Boundary terms in a cluster bound for the extended Hubbard model of poly(p-phenylene vinylene)

An infinite chain of C8H6 units is modelled by one π orbital on each of the sites A, B, C, D, E, F, G, L (carbon). Each cell's bonds, with the far end's cell offset in brackets, are of four types:
  α: G–L, with t = 2.6
  β: A–B, A–F, C–D, D–E, with t = 2.4
  γ: B–C, E–F, with t = 2.4
  δ: D–G, L–A(1), with t = 2.2
Coordination numbers are 3 for A and D, and 2 for B, C, E, F, G and L.

  H = Σ_bonds [−t T_ij + V q_i q_j] + Σ_sites (U/2) q_i²,

with T_ij = Σ_σ (c†_iσ c_jσ + h.c.) and q_i = n_i − 1. Here V = 2 and U = 8. Energies are in eV. There are n = 9/8 electrons per site, or 9 per cell (the neutral chain has 8 per cell, so it is doped), and e is the ground-state energy per site.

Take the cluster B0 C0 D0 E0 G0 L0, with sites numbered 1 to 6 in that order. Sites are named by position, so B1 is site B of cell 1. Which equalities between the means of equivalent operators raise its lower bound on e most, once the weights of H's own terms are optimized?

Bounds are rounded outwards (lower ones down, upper ones up). Gaps and percentages come from the printed numbers.

Averaging a ground state over the lattice's symmetries keeps its energy and gives equivalent terms equal means. The equivalent sites are A ~ D, B ~ C ~ E ~ F and G ~ L. So if a cluster operator h has the same total coefficient, for each type of term, as one cell of H − μ Σ q_i, then 8e − μ = ⟨h⟩, which is at least the lowest level λ of h over all sectors of particle number and Sᶻ. Each bound has its own best μ, and a cluster's means refer to a mixture of the lowest states of h with the right density. The cluster has the bonds α 56, β 23 34, γ 12, δ 35. Equal weights give
  h = −2.6 T_56 − 4.8(T_12 + T_23 + T_34) − 4.4 T_35 + 8 q_3² + (16/3)(q_1² + q_2² + q_4²) + 4(q_5² + q_6²) + 2 q_5 q_6 + 4(q_1 q_2 + q_2 q_3 + q_3 q_4 + q_3 q_5) − μ[2 q_3 + (4/3)(q_1 + q_2 + q_4) + (q_5 + q_6)],
and e ≥ −2.1128 at μ ≈ 2.69. The largest sector has 400 states. Some of the means that should agree are (uncertified)
  q_1² 0.364, q_2² 0.388, q_4² 0.324;
  q_5² 0.411, q_6² 0.332;
  T_23 0.770, T_34 1.255;
  q_2 q_3 −0.101, q_3 q_4 −0.149;
  q_1 0.106, q_2 −0.007, q_4 0.183;
  q_5 0.108, q_6 0.228.
The optimized weights, at μ = 2.94, round to
  h = −2.6 T_56 − 6.36 T_23 − 3.24 T_34 − 4.8 T_12 − 4.4 T_35 + 8 q_3² + 3.54 q_1² + 11.17 q_2² + 1.29 q_4² + 6.1 q_5² + 1.9 q_6² + 2 q_5 q_6 + 5.71 q_2 q_3 + 2.29 q_3 q_4 + 4 q_1 q_2 + 4 q_3 q_5 − 5.88 q_3 − 3.26 q_1 − 7.31 q_2 − 1.19 q_4 − 4.15 q_5 − 1.73 q_6.
With 0, 1, 2, … electrons the lowest levels are about 73.52, 38.87, 13.60, −0.24, −9.94, −14.93, −18.796, −18.795, −17.81, −14.98, −9.28, 4.61, 26.48. The proved minimum gives e ≥ [−18.7965 + 2.94]/8 ≥ −1.9821. A separate certificate, not shown, has less rounded coefficients, and its own minimum over all particle numbers gives −1.9820.

Upper bounds come from trial states. Uncorrelated sites, filled at random so as to minimize just the on-site terms, have energy 137/256. A Hartree–Fock state (local spins up to 0.05, hardly any net spin) gives e ≤ −1.4472. Matrix-product states of bond dimension 16, 40 and 100 give e ≤ −1.6183, −1.6917 and −1.7046. A gap is the distance from a lower bound to −1.7046, relative to the energy 137/256 + 1.7046 ≈ 2.2398 gained over the uncorrelated sites.

If operators O₁ and O₂ are equivalent in the lattice, a multiple of O₁ − O₂ may be added to h, and the best one forces ⟨O₁⟩ = ⟨O₂⟩. We write S_i for the spin at i, X_ij = Σ_σ (c†_iσ c_jσ + h.c.)(n_i,−σ − ½), Y_ij = Σ_σ (c†_iσ c_jσ + h.c.)(n_i,−σ − n_j,−σ)², S_ij = ½ c†_i σ c_j + h.c. (σ being the Pauli matrices) and R_kij = c†_k↑ c†_k↓ (c_i↓ c_j↑ + c_j↓ c_i↑) + h.c. For the five types of operator whose means disagree most, among simple ones on up to three orbitals, imposing just the most violated relation gives
  T_25 − T_45, with mean 0.205: e ≥ −1.9771;
  T_26 − T_46, with mean 0.117: e ≥ −1.9803;
  q_3² T_25 − q_3² T_45, with mean 0.094: e ≥ −1.9773;
  Y_25 − Y_45, with mean 0.091: e ≥ −1.9784;
  S_5·S_46 − S_5·S_26, with mean 0.082: e ≥ −1.9789.
Each step below makes such trials and keeps the best, reoptimizing all coefficients. An arrow is a translation, and ~ another symmetry.
step | O₁ | O₂ | their sites | ⟨O₁⟩, ⟨O₂⟩ before | both after | lower bound | its rise as a share of the starting gap
1 | T_25 | T_45 | C0 G0 ~ E0 G0 | −0.049, −0.254 | −0.109 | −1.9771 | 1.8%
2 | X_26 | X_46 | C0 L0 ~ E0 L0 | −0.036, −0.102 | −0.052 | −1.9734 | 1.3%
3 | Y_23 | Y_34 | C0 D0 ~ D0 E0 | 0.723, 0.675 | 0.707 | −1.9692 | 1.5%
4 | X_14 | X_41 | B0 E0 ~ E0 B0 | −0.040, −0.115 | −0.068 | −1.9664 | 1.0%
5 | q_5² T_26 | q_5² T_46 | G0 C0 L0 ~ G0 E0 L0 | −0.127, −0.170 | −0.143 | −1.9653 | 0.4%
6 | S_3·S_46 | S_3·S_26 | D0 E0 L0 ~ D0 C0 L0 | 0.092, 0.067 | 0.076 | −1.9636 | 0.6%
7 | X_21 | X_12 | C0 B0 ~ B0 C0 | 0.114, 0.094 | 0.104 | −1.9628 | 0.3%
8 | X_56 | X_65 | G0 L0 ~ L0 G0 | 0.110, 0.088 | 0.099 | −1.9621 | 0.3%
9 | R_534 | R_523 | G0 D0 E0 ~ G0 C0 D0 | −0.019, −0.034 | −0.029 | −1.9616 | 0.2%

At step 3 the largest mismatch, 0.104 between T_26 and T_46, would have gained 0.0012, against 0.0042 for the one kept.

Optimizing the weights of H's terms imposes 8 relations and gives −1.9820. Whole families, with P_ij = c†_i↑ c†_i↓ c_j↓ c_j↑ + h.c., add to that:
family | more relations | lower bound | share of that gap closed
+ X_ij | 10 | −1.9701 | 4.3%
+ q_k² T_ij | 12 | −1.9705 | 4.1%
+ S_k·S_ij | 12 | −1.9709 | 4.0%
+ R_kij | 12 | −1.9714 | 3.8%
+ q_k T_ij | 12 | −1.9715 | 3.8%
+ q_i q_j² | 10 | −1.9735 | 3.1%
+ q_i q_j | 2 | −1.9736 | 3.0%
+ q_k S_i·S_j | 12 | −1.9741 | 2.8%
+ T_ij | 2 | −1.9749 | 2.6%
+ Y_ij | 3 | −1.9750 | 2.5%
+ q_k² S_i·S_j | 12 | −1.9766 | 1.9%
+ S_i·S_j | 3 | −1.9796 | 0.9%
+ q_k q_i q_j | 3 | −1.9800 | 0.7%
+ q_i² q_j² | 3 | −1.9801 | 0.7%
+ P_ij | 3 | −1.9815 | 0.2%
+ the families on up to two orbitals together | 36 | −1.9604 | 7.8%
+ the families on up to three orbitals together | 111 | −1.9575 | 8.8%
The first eight families' largest mismatches at the optimized weights are X_26 −0.033 against X_46 −0.108; q_3² T_25 −0.063 against q_3² T_45 −0.157; S_5·S_46 0.094 against S_5·S_26 0.012; R_235 −0.020 against R_435 −0.073; q_4 T_36 0.071 against q_2 T_36 0.023; q_6 q_2² 0.037 against q_6 q_4² 0.012; q_2 q_6 −0.0002 against q_4 q_6 −0.041; q_3 S_2·S_5 −0.007 against q_3 S_4·S_5 −0.023.
The last row took 10 s from a warm start, and the nine chosen relations reach 83% of its gain over their starting point.

The gap 0.2529 of the best bound splits among the terms of H by the difference of their uncertified means:
term | coefficient per site | mean in the bound | in the best trial state | part of the gap
q_i² on A and D | 1 | 0.41523 | 0.39406 | −0.021
q_i² on B, C, E and F | 2 | 0.36555 | 0.34549 | −0.040
q_i² on G and L | 1 | 0.35654 | 0.36498 | 0.008
T_ij on α bonds | −0.325 | 1.50490 | 1.26240 | 0.079
q_i q_j on α bonds | 0.25 | −0.19993 | −0.13887 | 0.015
T_ij on β bonds | −1.2 | 1.06150 | 0.93755 | 0.149
q_i q_j on β bonds | 1 | −0.12339 | −0.10054 | 0.023
T_ij on γ bonds | −0.6 | 1.44505 | 1.36930 | 0.045
q_i q_j on γ bonds | 0.5 | −0.18991 | −0.17004 | 0.010
T_ij on δ bonds | −0.55 | 0.92900 | 0.96404 | −0.019
q_i q_j on δ bonds | 0.5 | −0.10217 | −0.09445 | 0.004

Result: −1.9575 ≤ e ≤ −1.7046 eV, a gap of 11%. The lower bound comes from adding the families on up to three orbitals together, by a separate certificate that is not shown. The best mean-field energy found, −1.4472, is too high by 0.2574 to 0.5103.